BH₃⁷⁺ as a chain of two pairs, lowest π state: a two-sided bound from Temple's inequality, with the next level bounded by Sturmians

An electron moves around these fixed nuclei, with positions (x, y, z) in bohr:
  1: charge 5 at (0, 0, −0.07)
  2: charge 1 at (0, 0, 1.13)
  3: charge 1 at (0, 0, 2.93)
  4: charge 1 at (0, 0, 4.13)
E is the lowest level that is odd in x. In atomic units, without the constant repulsion between the nuclei, H = −∇²/2 + V, where V is the sum over the nuclei of −(charge)/(distance from the nucleus). The lowest such state is χ = x times a positive function, as it has no nodes beyond those that its symmetry forces. Since ∇²χ = 0, ∇²(χf) = χΔf, where Δf = ∇²f + 2∇χ·∇f/χ.
A variational calculation with many Gaussians gives E ≈ −4.4269 (computed). It guides the search, but the proof does not rely on it. The task is to bound E from both sides, without a basis set. Proved bounds are rounded outwards at each step, and the window comes from the printed bounds.

Let E₁ be the next level among states that are odd in x and even in y, as the lowest one is. On these states (H − E)(H − E₁) ≥ 0, as no level lies between. For a trial state with mean ⟨H⟩ < E₁ and variance σ² = ⟨H²⟩ − ⟨H⟩², that gives
  ⟨H⟩ − σ²/(E₁ − ⟨H⟩) ≤ E ≤ ⟨H⟩ (Temple's inequality).
E₁ may be replaced by a proved lower bound that is still above ⟨H⟩, but not by a variational estimate, which is too high. So first bound E₁ from below.

Let T = (k² − ∇²)/2. By the Birman–Schwinger principle, H has as many levels below −k²/2 as −kT⁻¹V has eigenvalues above k. For one nucleus of charge Z, that operator's eigenvalues are Z/n, and its eigenfunctions are the Sturmians of shell n, which are hydrogen-like orbitals that all have the exponent k. Keep the shells n ≤ N on each nucleus, and raise its other eigenvalues to Z/(N + 1). In the inner product ⟨f|T|g⟩, that gives
  −kT⁻¹V ≤ C + F,
where the number C is the sum of Z/(N + 1) over the nuclei, and F is the sum of Z(1/n − 1/(N + 1)) times the projection on each shell that is kept. F has finite rank, so its eigenvalues are those of a small matrix of the Sturmians' overlaps. These are polynomials times exponentials, such as (1 + kR) exp(−kR) for two 1s Sturmians a distance R apart. If C plus F's second largest eigenvalue on these states is at most k, then E₁ ≥ −k²/2. Here are the smallest such k, rounded up, as shells are added:
  N | size of the matrix | C | k | F's two largest eigenvalues | −k²/2, rounded down
  2 | 4 | 2.667 | 2.88 | 0.848, 0.213 | −4.15
  3 | 12 | 2.000 | 2.55 | 1.315, 0.542 | −3.26
At k = 2.55, the condition was verified in interval arithmetic, which proves E₁ ≥ −3.26.

Terms that are alike share a coefficient, and are written as sums:
  Σ is over all the nuclei
  Σ_C is over nucleus 3
  Σ_D is over nucleus 4
  Σ_K is over the pair (1, 2), 1.2 apart
  Σ_L is over the pair (3, 4), 1.2 apart
  Σ_M is over the pair (2, 3), 1.8 apart
Inside a sum, a is the electron's distance from the first nucleus and b from the second. So |∇a| = 1 and Δa = 4/a, and c = ∇a·∇b is the cosine of the angle between the directions to the two nuclei. Also r² = x² + y² + z².

Now take ψ = χP, with P a combination of Slater-like functions, so that Hψ = χ(VP − ΔP/2). The variance is the mean square of Hψ/ψ − ⟨H⟩, the deviation of the local energy. The tables of regions show where that is large, but do not steer the search. Each round scans a fixed list of functions, with exponents and constants sized from the variational calculation, skipping any that are nearly combinations of those in use. Of the candidates that do not raise ⟨H⟩ too far, it keeps the one that gives the least σ². The others shown are sampled afterwards, favouring a low σ² or ⟨H⟩ but leaving out near-ties with the one kept. These rounds are only computed, and the last state is then treated rigorously.

Using the computed E, draw an exponent at random near 0.9√(−2E), and round it. Start with equal orbitals on all the nuclei, P = Σ(exp(−2.8a)).
Then ⟨H⟩ ≈ −2.27 and σ² ≈ 9.6. As ⟨H⟩ is above −3.26, this gives no lower bound yet.

Round 1. The variance comes from these regions:
  region | probability | share of σ² | mean deviation there
  within 0.5 of nucleus 1 | 3% | 2% | −2.3
  within 0.5 of nucleus 2 | 3% | 15% | 5
  within 0.5 of nucleus 3 | 3% | 23% | 7
  within 0.5 of nucleus 4 | 3% | 27% | 8
  in between | 86% | 32% | −0.6
  over 2 from every nucleus | 2% | 1% | −2.0
Some of the candidates have these Laplacians:
  f = Σ_L((b − a) exp(−2.8b)), Δf = Σ_L((−4/a + 4/b − 16.8 + 11.2a/b − 7.84a + 7.84b + 5.6c) exp(−2.8b)).
  f = Σ_K(exp(−2.8a)/(2 + b)), Δf = Σ_K((−11.2/(a(2 + b)) + 7.84/(2 + b) − 4/(b(2 + b)²) + 5.6c/(2 + b)² + 2/(2 + b)³) exp(−2.8a)).
  f = Σ_K((b − a) exp(−2.8b)), Δf = Σ_K((−4/a + 4/b − 16.8 + 11.2a/b − 7.84a + 7.84b + 5.6c) exp(−2.8b)).
  f = Σ_M((a + b)² exp(−1.4a − 1.4b)), Δf = Σ_M((8(a + b)/a − 5.6(a + b)²/a + 8(a + b)/b − 5.6(a + b)²/b + 4(1 + c) − 11.2(1 + c)(a + b) + 3.92(1 + c)(a + b)²) exp(−1.4a − 1.4b)).
With the coefficients that minimize σ² for each of the 90 candidates, the results include:
  function | its coefficient | ⟨H⟩ | σ²
  Σ_L((b − a) exp(−2.8b)) | 0.65 | −2.550 | 7.72
  Σ_K(exp(−2.8a)/(2 + b)) | 350 | −4.357 | 0.392
  Σ_K((b − a) exp(−2.8b)) | 0.50 | −2.327 | 8.89
  Σ_M((a + b)² exp(−1.4a − 1.4b)) | −40 | −2.691 | 0.479
Keep Σ_K(exp(−2.8a)/(2 + b)). Rounded, P = Σ(exp(−2.8a)) + 300 Σ_K(exp(−2.8a)/(2 + b)).
Then ⟨H⟩ ≈ −4.36 and σ² ≈ 0.39. Temple's correction is about 0.39/1.1 ≈ 0.35.

Round 2. The variance comes from these regions:
  region | probability | share of σ² | mean deviation there
  within 0.5 of nucleus 1 | 17% | 64% | 1.0
  within 0.5 of nucleus 3 | under 0.5% | 1% | 8
  within 0.5 of nucleus 4 | under 0.5% | 1% | 10
  over 2 from every nucleus | 1% | 1% | −0.6
  elsewhere | 82% | 33% | −0.20
Some of the candidates have these Laplacians:
  f = Σ_L((a + b) exp(−1.4a − 1.4b)), Δf = Σ_L((4/a − 5.6(a + b)/a + 4/b − 5.6(a + b)/b − 5.6(1 + c) + 3.92(1 + c)(a + b)) exp(−1.4a − 1.4b)).
  f = Σ_K(ab exp(−2a − 2b)), Δf = Σ_K((4a/b + 4b/a − 12a − 12b + 2c + 8ab − 4ac − 4bc + 8abc) exp(−2a − 2b)).
  f = exp(−2.8√(2 + r²)), Δf = (7.84r²/(2 + r²) + 2.8r²/((2 + r²)√(2 + r²)) − 14/√(2 + r²)) exp(−2.8√(2 + r²)).
  f = z² exp(−4√(0.5 + r²)), Δf = (2 + 16r²z²/(0.5 + r²) + 4r²z²/((0.5 + r²)√(0.5 + r²)) − 36z²/√(0.5 + r²)) exp(−4√(0.5 + r²)).
With the coefficients that minimize σ² for each of the 89 candidates, the results include:
  function | its coefficient | ⟨H⟩ | σ²
  Σ_L((a + b) exp(−1.4a − 1.4b)) | no gain (meaning under about 1%)
  Σ_K(ab exp(−2a − 2b)) | 180 | −4.4058 | 0.0930
  exp(−2.8√(2 + r²)) | 600 | −4.4189 | 0.0406
  z² exp(−4√(0.5 + r²)) | 210 | −4.3679 | 0.350
Keep exp(−2.8√(2 + r²)). Rounded, P = Σ(exp(−2.8a)) + 550 Σ_K(exp(−2.8a)/(2 + b)) + 600 exp(−2.8√(2 + r²)).
Then ⟨H⟩ ≈ −4.419 and σ² ≈ 0.041. Temple's correction is about 0.041/1.2 ≈ 0.034.

Round 3. The variance comes from these regions:
  region | probability | share of σ² | mean deviation there
  within 0.5 of nucleus 1 | 11% | 32% | 0.03
  within 0.5 of nucleus 2 | under 0.5% | 2% | −0.32
  within 0.5 of nucleus 3 | under 0.5% | 1% | 6
  within 0.5 of nucleus 4 | under 0.5% | 1% | 10
  in between | 87% | 60% | −0.01
  over 2 from every nucleus | 2% | 4% | 0.26
Some of the candidates have these Laplacians:
  f = z exp(−4√(0.5 + r²)), Δf = (16r²z/(0.5 + r²) + 4r²z/((0.5 + r²)√(0.5 + r²)) − 28z/√(0.5 + r²)) exp(−4√(0.5 + r²)).
  f = Σ_L(exp(−2.8a)/(2 + b)), Δf = Σ_L((−11.2/(a(2 + b)) + 7.84/(2 + b) − 4/(b(2 + b)²) + 5.6c/(2 + b)² + 2/(2 + b)³) exp(−2.8a)).
  f = exp(−2.8√(0.5 + r²)), Δf = (7.84r²/(0.5 + r²) + 2.8r²/((0.5 + r²)√(0.5 + r²)) − 14/√(0.5 + r²)) exp(−2.8√(0.5 + r²)).
  f = Σ_D(a² exp(−2.8a)), Δf = Σ_D((10 − 22.4a + 7.84a²) exp(−2.8a)).
  f = Σ_L(exp(−2.8a − 1.4b)), Δf = Σ_L((−11.2/a − 5.6/b + 1.96(5 + 4c)) exp(−2.8a − 1.4b)).
With the coefficients that minimize σ² for each of the 88 candidates, the results include:
  function | its coefficient | ⟨H⟩ | σ²
  z exp(−4√(0.5 + r²)) | −75 | −4.4177 | 0.0383
  Σ_L(exp(−2.8a)/(2 + b)) | −3.1 | −4.4192 | 0.0397
  exp(−2.8√(0.5 + r²)) | 66 | −4.4208 | 0.0300
  Σ_D(a² exp(−2.8a)) | no gain
  Σ_L(exp(−2.8a − 1.4b)) | −4.7 | −4.4193 | 0.0396
  Σ_K(ab exp(−2a − 2b)) | 97 | −4.4237 | 0.0270
Keep Σ_K(ab exp(−2a − 2b)). Rounded, P = Σ(exp(−2.8a)) + 500 Σ_K(exp(−2.8a)/(2 + b)) + 400 exp(−2.8√(2 + r²)) + 100 Σ_K(ab exp(−2a − 2b)).
Then ⟨H⟩ ≈ −4.424 and σ² ≈ 0.027. Temple's correction is about 0.027/1.2 ≈ 0.023.

Round 4. The variance comes from these regions:
  region | probability | share of σ² | mean deviation there
  within 0.5 of nucleus 1 | 11% | 32% | −0.01
  within 0.5 of nucleus 2 | 1% | 14% | −0.4
  within 0.5 of nucleus 3 | under 0.5% | 1% | 6
  within 0.5 of nucleus 4 | under 0.5% | 2% | 10
  in between | 87% | 49% | within ±0.005
  over 2 from every nucleus | 1% | 2% | 0.11
Some of the candidates have these Laplacians:
  f = Σ_L(exp(−5a − 5b)), Δf = Σ_L((−20/a − 20/b + 50 + 50c) exp(−5a − 5b)).
  f = Σ_L((a − b)² exp(−1.4a − 1.4b)), Δf = Σ_L((8(a − b)/a − 5.6(a − b)²/a − 8(a − b)/b − 5.6(a − b)²/b + 4(1 − c) + 3.92(1 + c)(a − b)²) exp(−1.4a − 1.4b)).
  f = Σ_C(a exp(−2.8a)), Δf = Σ_C((4/a − 16.8 + 7.84a) exp(−2.8a)).
  f = Σ_M(exp(−2.8b)/(1 + a)), Δf = Σ_M((−11.2/(b(1 + a)) + 7.84/(1 + a) − 4/(a(1 + a)²) + 5.6c/(1 + a)² + 2/(1 + a)³) exp(−2.8b)).
With the coefficients that minimize σ² for each of the 87 candidates, the results include:
  function | its coefficient | ⟨H⟩ | σ²
  z exp(−4√(0.5 + r²)) | −150 | −4.4254 | 0.0168
  Σ_L(exp(−5a − 5b)) | −110 | −4.4237 | 0.0267
  Σ_L((a − b)² exp(−1.4a − 1.4b)) | −3.0 | −4.4237 | 0.0249
  Σ_C(a exp(−2.8a)) | no gain
  Σ_K((b − a) exp(−2.8b)) | −23 | −4.4240 | 0.0207
  Σ_M(exp(−2.8b)/(1 + a)) | −2.3 | −4.4237 | 0.0263
Keep z exp(−4√(0.5 + r²)). Rounded, P = Σ(exp(−2.8a)) + 500 Σ_K(exp(−2.8a)/(2 + b)) + 300 exp(−2.8√(2 + r²)) + 140 Σ_K(ab exp(−2a − 2b)) − 150z exp(−4√(0.5 + r²)).
Then ⟨H⟩ ≈ −4.426 and σ² ≈ 0.017. Temple's correction is about 0.017/1.2 ≈ 0.014.
In one more round, the best candidate needs very large coefficients, so stop here.

For the last state kept, integration with interval arithmetic on boxes, with separate bounds at the nuclei and far away, gives −4.4265 ≤ ⟨H⟩ ≤ −4.4248 and σ² ≤ 0.0174. Temple's correction is at most 0.0174/1.16 ≤ 0.0150, which proves −4.4415 ≤ E ≤ −4.4248, a window of 0.017.